Weighted clusters for the mixed-spin (1, 1/2) Heisenberg model on the diamond-decorated CdSO₄ net, J = (1, 0.2, −0.5, 0.4)

Spins 1 (A sites) and 1/2 (B and C sites) sit on the infinite CdSO₄ net with every bond replaced by a bonded pair of sites, each joined to both its ends. Its 3D cell has ten sites (A1, A2, B1 to B4, C1 to C4), and B1(−1,0,0) is B1 shifted by (−1,0,0) cells. Each cell's 20 bonds form four symmetry classes:
class 1, J₁ = 1: A1–B1, A1–B1(−1,0,0), A1–B2, A1–B2(−1,0,0), A2–B3, A2–B3(0,1,0), A2–B4, A2–B4(0,1,0) (making one-dimensional strands)
class 2, J₂ = 0.2: B1–B2, B3–B4 (making dimers)
class 3, J₃ = −0.5: A1–C1, A1–C2, A1–C3(0,0,1), A1–C4(0,0,1), A2–C1, A2–C2, A2–C3, A2–C4 (making one-dimensional strands)
class 4, J₄ = 0.4: C1–C2, C3–C4 (making dimers)
H = Σ J Sᵢ·Sⱼ counts each bond once, with ħ = 1. Bound the ground-state energy per site, e.

Bounds are rounded outwards (lower ones down, upper ones up). Gaps and percentages come from the printed numbers.

Let c₁, c₂, c₃, c₄ be the means of ⟨S·S⟩ over each class. Then e = 0.8 c₁ + 0.04 c₂ − 0.4 c₃ + 0.08 c₄. Adding angular momenta shows −c₃ ≥ −1/2 on a bond, c₄ ≥ −3/4 on a bond, 2c₁ ≥ −3/2 on a two-arm star (B1, A1, A1(1,0,0)) and 2c₁ + c₂ ≥ −7/4 on a three-arm star (B1, B2, A1, A1(1,0,0)). Multiplying by 0.4, 0.08, 0.36 and 0.04 and summing gives e ≥ −0.8700.

Any state bounds e from above. These repeat a unit along the given cell vectors, perhaps with commuting or disjoint gates on top, so that interval arithmetic can evaluate them on the infinite lattice.
optimized unit | repeated by | e ≤
ten unentangled spins | (1,0,0) (0,1,0) (0,0,1) | −0.57 + 10⁻⁶
ten spins with 20 commuting gates exp(−iθSᶻSᶻ), one a bond, in local axes | (1,0,0) (0,1,0) (0,0,1) | −0.6592
two 10-site clusters | (1,1,0) (1,−1,0) (0,0,1) | −0.6476
two 10-site clusters joined by four 4-site gates | (1,1,0) (1,−1,0) (0,0,1) | −0.6758

For Anderson's cluster bound, spread one cell's total couplings, 8 for c₁, 0.4 for c₂, −4 for c₃ and 0.8 for c₄, over the matching terms in a cluster, to make an operator W. Averaged over its symmetry copies, ⟨W⟩ = 10e in the ground state, so e ≥ λ/10 for its lowest eigenvalue λ. The weights can be tuned, and other terms added with weights that cancel over equivalent places, since neither changes that average. These are five of 35 clusters tried with tuned weights, each the best trade-off of bound and simplicity in its size range, except IV, picked as a weaker contrast:
I, a triangle with five of its seven neighbours: A1, B1, B2, A1(1,0,0), C1, C2, C3(0,0,1), C4(0,0,1)
II, a triangle with its seven neighbours: A1, B1, B2, A1(1,0,0), B1(−1,0,0), B2(−1,0,0), C1, C2, C3(0,0,1), C4(0,0,1)
III, A1 with its eight neighbours and two further sites: A1, B1, B2, B1(−1,0,0), B2(−1,0,0), A1(1,0,0), A1(−1,0,0), C1, C2, C3(0,0,1), C4(0,0,1)
IV, a class-4 bond with its two neighbours and eight further sites: C1, C2, A1, A2, B1, B2, B3, B4, B1(−1,0,0), B2(−1,0,0), B3(0,1,0), B4(0,1,0)
V, a triangle with its seven neighbours and three further sites: A1, B1, B2, A1(1,0,0), B1(−1,0,0), B2(−1,0,0), A1(−1,0,0), B1(1,0,0), B2(1,0,0), C1, C2, C3(0,0,1), C4(0,0,1)

The table has certified lower bounds on e, with the number of free weights in brackets. The gap is from a row's best bound to the best trial state's energy, relative to that energy's magnitude, 0.6758.
cluster | sites | bonds by class | equal weights | tuned weights | added pair terms | added four-site terms | gap | seconds
I | 8 | 4+1+4+2 | −0.7405 | −0.7361 (1) | none free | none free | 8.9% | 0.4
II | 10 | 6+2+4+2 | −0.7295 | −0.7140 (3) | −0.7049 (5) | −0.7048 (50) | 4.3% | 1
III | 11 | 8+2+4+2 | −0.7207 | −0.6988 (1) | none free | none free | 3.4% | 0.7
IV | 12 | 8+4+4+1 | −0.7390 | none free | none free | none free | 9.4% | 0.2
V | 13 | 10+3+4+2 | −0.7229 | −0.6980 (6) | −0.6960 (15) | not run | 3.0% | 4
On V, tuned weights close 53% of the gap from −0.7229 and added pair terms 4.2%. The 11 sites of III beat the 12 of IV by 0.0402.

Number the sites of III from 1 to 11. Each row's terms share its weight evenly.
for | terms | equal weight | mean in a ground state of that W | tuned weight
c₁ | 1–2, 1–3, 1–4, 1–5 | 4 | −0.582 | 5.8
c₁ | 2–6, 3–6, 4–7, 5–7 | 4 | −0.826 | 2.2
c₂ | 2–3, 4–5 | 0.4 | 0.250 | 0.4
c₃ | 1–8, 1–9, 1–10, 1–11 | −4 | 0.469 | −4
c₄ | 8–9, 10–11 | 0.8 | 0.250 | 0.8
Equal weights let c₁ be −0.826 on 2–6 but −0.582 on the equivalent 1–2. Tuning gives these two terms the weights 0.55 and 1.5, and both means become −0.684 in a mixture of the tuned W's lowest states. For total Sᶻ = 1, 2, 3, 4, 5, W's lowest levels are −6.9876, −6.9876, −6.9876, −5.7158, −4.0180, and no other sector goes below the least of them. With these rounded weights, interval Cholesky factorization proves W ≥ −6.9876, so e ≥ −0.6988.

The best lower bound is the table's entry for V with added pair terms, whose certificate isn't printed. So −0.6960 ≤ e ≤ −0.6758, which is 0.1058 to 0.1260 below the unentangled state's −0.57.
uncertified mean | optimum of cluster V | best trial state | difference × coefficient in e
c₁ | −0.6791 | −0.6633 | 0.0126
c₂ | 0.2500 | 0.2500 | 0.0000
c₃ | 0.4567 | 0.4379 | 0.0075
c₄ | 0.2500 | 0.2500 | 0.0000
The last column adds up to 0.0201, which differs from cluster V's gap of 0.0202 owing to rounding.

Retuning cluster III, without added terms, at other values of J₃ gives these bounds, beside its uncertified means:
J₃ | e ≥ | c₁ | c₂ | c₃ | c₄
−1.1 | −0.9259 | −0.66 | 0.25 | 0.48 | 0.25
−0.9 | −0.8489 | −0.67 | 0.25 | 0.48 | 0.25
−0.7 | −0.7729 | −0.67 | 0.25 | 0.47 | 0.25
−0.3 | −0.6283 | −0.70 | 0.25 | 0.42 | 0.25
−0.1 | −0.6247 | −0.72 | 0.25 | 0.00 | −0.75
0.3 | −0.6469 | −0.70 | 0.25 | −0.50 | 0.25
Used as a trial state at another J₃, the original ground state has energy e + (0.8 c₃)(J₃ + 0.5), which can't be below that row's bound. Since e ≤ −0.6758, J₃ = −0.3 gives c₃ ≥ (−0.6283 + 0.6758)/0.16 ≥ 0.296.